A Delsarte–Yudin test of an eigenspace embedding of the point graph of a generalized quadrangle of order (3, 9) as a ground state of 1/(r² + 1) on S⁸⁹

N = 112 classical particles lie on the unit sphere in ℝ⁹⁰, and r is the chord between two. The energy E sums 1/(r² + 1) over all 6216 pairs, and E₀ is its minimum. The candidate is the vertices of the point graph of a generalized quadrangle of order (3, 9), which is distance-regular with intersection array {30, 27; 1, 10}, projected on the eigenspace 2 of its adjacency matrix and normalized.

Bounds are rounded outwards (lower ones down, upper ones up). Unlike other decimals, differences from a bound (also as percentages) use its printed value.

A vertex has 30, 81 others at graph distances 1, 2. The eigenvalue equation for the inner products t_i at distance i reads 30t₁ = 2, 1 + 2t₁ + 27t₂ = 2t₁, so they are 1/15, −1/27. Their squares sum to 56/45 over all vertices, which confirms the dimension 112/(56/45) = 90.

With t = x·y = 1 − r²/2, a pair has f(t) = 1/(3 − 2t). The zonal polynomials of S⁸⁹ are P₁ = t, P₂ = (90t² − 1)/89, P₃ = (92t³ − 3t)/89, … Decimals are calculated from unrounded values, and then rounded.
t | partners n | f | P₂ | P₃
−1/27 | 81 | 27/83 | −71/7209 | 2095/1751787
1/15 | 30 | 15/43 | −3/445 | −583/300375
So E/N = ½ Σ n f = 131391/7138. The candidate's structure factors S_k = 1 + Σ n P_k are S₁ = 0, S₂ = 0, S₃ = 561568/540675, so it's a 2-design. Any configuration's S_k are sums of squares, and for h = Σ c_k P_k,
2E/N = 112c₀ − h(1) + Σ n (f − h) + Σ_(k≥1) c_k S_k.
A bound needs h ≤ f and c₁, c₂, … ≥ 0.

Interpolating f at its own −1/27, −1/27, 1/15, 1/15 gives Newton coefficients 27/83, 1458/6889, 43740/296227, 0.10301653, and h = 0.33498203 + 0.22557113 P₁ + 0.14677101 P₂ + 0.0996573 P₃. It proves E₀/N ≥ 18.35550, and misses the candidate by (c₃S₃)/2 ≈ 0.0518.

In an ideal 2-design, the 111 partners would have Σt = −1, Σt² = 11/45. Radau quadrature puts them at −1 and the root of 2475t + 17, that is at −1, −0.0069, with weights 0.24, 110.76. Let h touch f nearby. The divided differences of f at −1, 0, 0 are
order 0: 1/5, 1/3, 1/3
order 1: 2/15, 2/9
order 2: 4/45
Newton's products expand as
t + 1 = 1 + P₁
(t + 1)t = 1/90 + P₁ + (89/90) P₂
So h = 677/2025 + (2/9) P₁ + (178/2025) P₂. The slack f − h = (4/45)(t + 1)t²/(3/2 − t) is nonnegative on [−1, 1). Hence E₀/N ≥ (112c₀ − h(1))/2 = (112 × 677/2025 − 29/45)/2, and
18.39975 ≤ E₀/N ≤ 18.40726.

These bounds differ by 0.00751, which is 4.1% of the 0.185 saved over random positions. Of the slack, 41.2% comes from t = −1/27 and 58.8% from t = 1/15.

Lower degrees give 18.389 (degree 1, contacts at −0.009).